Building Bazley's bound for ¹Σ⁺, ³Σ⁺ and ³Π in NH⁶⁺ at R = 0.8 bohr

Two electrons move in the continuum around fixed nuclei: N and H are a distance R apart, where R = 0.8. In atomic units Ĥ = h₁ + h₂ + 1/r₁₂, with h = −∇²/2 − 7/r_N − 1/r_H. Energies omit the nuclear repulsion, 7/0.8 = 8.75. The point group is C∞v, of whose rotations about the z axis only multiples of 45° are used to sort the states. In each of the sectors ¹Σ⁺ (totally symmetric), ³Σ⁺ and ³Π (transforming like x), the levels are E₀ ≤ E₁ ≤ …, with each multiplet counted once. Which configurations carry the lower bound on E₀?

Bounds are rounded outwards (lower ones down, upper ones up). Gaps and percentages come from the printed numbers.

The states of h below −1.7 are counted by the eigenvalues above 1 of its Birman–Schwinger kernel. Expanding that in 1300 Sturmians, with a bound on the rest, shows that eigenvalue number 31 is at most 0.89, so there are only 30: 10×σ + 6×π + 3×δ + φ. Gaussian orbitals |i⟩ approximate those, and 3×π + 5×σ + δ more, marked °, allow for correlation. Bounds on their residuals prove h ≥ Σ eᵢ|i⟩⟨i| − 1.7(1 − P), where P projects on all 43. These are the main ones used below, with their radius about the centre of charge, their mean inverse distance from each kind of centre (which shows where they sit) and their e:

orbital | √⟨r²⟩ | ⟨1/r_N⟩ | ⟨1/r_H⟩ | e
1σ | 0.266 | 7.00 | 1.25 | −25.754
2σ | 0.745 | 1.78 | 2.06 | −8.005
1π | 0.758 | 1.79 | 1.08 | −7.181
3σ | 0.906 | 1.79 | 0.80 | −6.913
4σ | 1.4 | 0.99 | 1.25 | −3.826
2π | 1.4 | 0.88 | 0.91 | −3.573
5σ | 1.7 | 0.83 | 0.87 | −3.531
3π | 1.8 | 0.82 | 0.61 | −3.308
6σ | 2.0 | 0.82 | 0.49 | −3.201
5π | 2.8 | 0.50 | 0.51 | −2.005
9σ | 3.1 | 0.48 | 0.49 | −1.986
6π | 3.2 | 0.47 | 0.38 | −1.895
10σ | 3.4 | 0.47 | 0.32 | −1.844
7π° | 1.7 | 1.40 | 0.82 | −0.357
11σ° | 1.7 | 1.41 | 1.42 | −0.318
12σ° | 1.7 | 1.68 | 1.01 | −0.094
14σ° | 0.53 | 4.84 | 1.96 | 8.433
9π° | 0.46 | 5.17 | 1.22 | 14.451
15σ° | 0.41 | 11.13 | 1.19 | 20.879

Without repulsion a configuration has its bare energy, the sum of its e. A state with an electron outside P is only known to lie above −25.754 − 1.7 = −27.454, a ceiling on every bound from these orbitals. Bazley's projection restores part of the repulsion: by Cauchy–Schwarz, 1/r₁₂ is at least the operator that is (Q r₁₂ Q)⁻¹ on a set Q of configurations and 0 elsewhere, so that replacement lowers every level. A bound is set either by an eigenvalue of the matrix inside Q or by something left outside. Q starts from the lowest configuration. Each later step adds the lowest one outside if that holds the bound down, and otherwise the one that gains most at that step. The first few give a certificate: with their bare energies D on a diagonal and a rounded matrix M ≥ Q r₁₂ Q, completing squares in D + M⁻¹ − x leaves as many negative ones as there are eigenvalues below x. That is done with the exact M⁻¹ and shown rounded, without terms under 0.0005, and rounding M and x can leave it a little below the table's row for the same configurations. The conclusions use each table's last row, and not these short certificates.

¹Σ⁺ has 15·16/2 (σ⊗σ) + 9·10/2 (π⊗π) + 4·5/2 (δ⊗δ) + 1·2/2 (φ⊗φ) = 176 configurations. From above, 128 correlated Gaussians give −47.2877, which leaves 4.2203 to recover from bare (1σ)².

added to Q | its bare energy | bound set by | E₀ ≥ | recovered
(1σ)² | −25.754 − 25.754 = −51.508 | Q's matrix | −48.309 | 75.8%
1σ 15σ° | −25.754 + 20.879 = −4.875 | Q's matrix | −48.239 | 77.5%
1σ 3σ | −25.754 − 6.913 = −32.667 | Q's matrix | −48.153 | 79.5%
1σ 12σ° | −25.754 − 0.094 = −25.848 | Q's matrix | −48.104 | 80.7%
1σ 6σ | −25.754 − 3.201 = −28.955 | Q's matrix | −48.061 | 81.7%
1σ 10σ | −25.754 − 1.844 = −27.598 | Q's matrix | −48.019 | 82.7%
1σ 2σ | −25.754 − 8.005 = −33.759 | Q's matrix | −47.978 | 83.6%
all 176 |  | Q's matrix | −47.584 | 93.0%

For the first three, with x = −48.167:

rows of M | rows of M⁻¹, to four decimals | diagonal of D + M⁻¹ − x
0.314  −0.050  −0.075 | 3.3554  0.5471  0.3499 | 0.0144
−0.050  0.345  −0.060 | 0.5471  3.0255  0.2738 | 46.3175
−0.075  −0.060  0.813 | 0.3499  0.2738  1.2825 | 16.7825

The quadratic form is about 46.317(v₂ + 0.012v₁ + 0.006v₃)² + 16.781(v₃ + 0.021v₁)² + 0.0008v₁². Outside Q nothing is below 1σ 2σ at −33.759, so E₀ ≥ −48.167, against the table's −48.153.

³Σ⁺ has 15·14/2 (σ⊗σ) + 9·8/2 (π⊗π) + 4·3/2 (δ⊗δ) = 147 configurations. From above, 256 correlated Gaussians give −32.3077, which leaves 1.4513 to recover from bare 1σ 2σ.

added to Q | its bare energy | bound set by | E₀ ≥ | recovered
1σ 2σ | −25.754 − 8.005 = −33.759 | 1σ 3σ | −32.667 | 75.2%
1σ 3σ | −25.754 − 6.913 = −32.667 | Q's matrix | −32.490 | 87.4%
1σ 5σ | −25.754 − 3.531 = −29.285 | Q's matrix | −32.463 | 89.3%
1σ 4σ | −25.754 − 3.826 = −29.580 | Q's matrix | −32.448 | 90.3%
1σ 11σ° | −25.754 − 0.318 = −26.072 | Q's matrix | −32.431 | 91.5%
1σ 9σ | −25.754 − 1.986 = −27.740 | Q's matrix | −32.417 | 92.5%
1σ 14σ° | −25.754 + 8.433 = −17.321 | Q's matrix | −32.404 | 93.4%
all 147 |  | Q's matrix | −32.323 | 98.9%

For the first three, with x = −32.465:

rows of M | rows of M⁻¹, to four decimals | diagonal of D + M⁻¹ − x
0.788  −0.053  −0.178 | 1.3058  0.0742  0.1405 | 0.0118
−0.053  0.836  0.051 | 0.0742  1.2027  −0.0296 | 1.0007
−0.178  0.051  1.627 | 0.1405  −0.0296  0.6309 | 3.8109

The quadratic form is about 3.811(v₃ + 0.037v₁ − 0.008v₂)² + 1.000(v₂ + 0.075v₁)² + 0.0009v₁². Outside Q nothing is below 1σ 4σ at −29.580, so E₀ ≥ −32.465, against the table's −32.463.

³Π has 15·9 (σ⊗π) + 9·4 (π⊗δ) + 4·1 (δ⊗φ) = 175 configurations. From above, 128 correlated Gaussians give −31.3885, which leaves 1.5465 to recover from bare 1σ 1π.

added to Q | its bare energy | bound set by | E₀ ≥ | recovered
1σ 1π | −25.754 − 7.181 = −32.935 | Q's matrix | −31.600 | 86.3%
1σ 3π | −25.754 − 3.308 = −29.062 | Q's matrix | −31.562 | 88.8%
1σ 7π° | −25.754 − 0.357 = −26.111 | Q's matrix | −31.537 | 90.4%
1σ 6π | −25.754 − 1.895 = −27.649 | Q's matrix | −31.511 | 92.1%
1σ 9π° | −25.754 + 14.451 = −11.303 | Q's matrix | −31.499 | 92.9%
1σ 2π | −25.754 − 3.573 = −29.327 | Q's matrix | −31.488 | 93.6%
1σ 5π | −25.754 − 2.005 = −27.759 | Q's matrix | −31.479 | 94.1%
all 175 |  | Q's matrix | −31.404 | 99.0%

For the first three, with x = −31.54:

rows of M | rows of M⁻¹, to four decimals | diagonal of D + M⁻¹ − x
0.750  −0.207  −0.113 | 1.4123  0.2014  0.1553 | 0.0173
−0.207  1.656  −0.265 | 0.2014  0.6519  0.1426 | 3.1299
−0.113  −0.265  1.371 | 0.1553  0.1426  0.7698 | 6.1988

The quadratic form is about 6.199(v₃ + 0.025v₁ + 0.023v₂)² + 3.127(v₂ + 0.063v₁)² + 0.0009v₁². Outside Q nothing is below 1σ 2π at −29.327, so E₀ ≥ −31.54, against the table's −31.537.

Taking out of the full Q every configuration with an orbital of one symmetry lowers the bounds by:

orbitals | ¹Σ⁺ | ³Σ⁺ | ³Π
σ | 3.924 (to bare (1σ)²) | 1.436 (to bare 1σ 2σ) | 1.531 (to bare 1σ 1π)
π | 0.140 | 0.017 | 1.531 (to bare 1σ 1π)
δ | 0.002 | under 0.001 | 0.017
φ | under 0.001 | unused | under 0.001

The full bounds took 24 s. In the vector that attains each (uncertified), the slack comes from the projected repulsion and from replacing h by e. Those two parts reach from the unrounded bound up to that vector's own true energy, and so need not add up to the gap to the Gaussians' upper bound. That gap is also given relative to the ionization energy (the ion's ground energy, from a separate trial function, less this level's upper bound: −25.753 + 47.287 = 21.534 for ¹Σ⁺, −25.753 + 32.307 = 6.554 for ³Σ⁺, −25.753 + 31.388 = 5.635 for ³Π).

sector | leading weights | true − projected repulsion | ⟨h₁ + h₂⟩ − bare | gap
¹Σ⁺ | (1σ)² 0.996, 1σ 3σ 0.0012, 1σ 2σ 0.00076 | 4.1271 − 3.8273 = 0.2998 | 0.0115 | 0.2963 (1.4%)
³Σ⁺ | 1σ 2σ 0.981, 1σ 3σ 0.010, 1σ 5σ 0.0035 | 1.3892 − 1.3774 = 0.0118 | 0.0085 | 0.0153 (0.23%)
³Π | 1σ 1π 0.985, 1σ 3π 0.0084, 1σ 2π 0.0022 | 1.4764 − 1.4641 = 0.0123 | 0.0069 | 0.0155 (0.28%)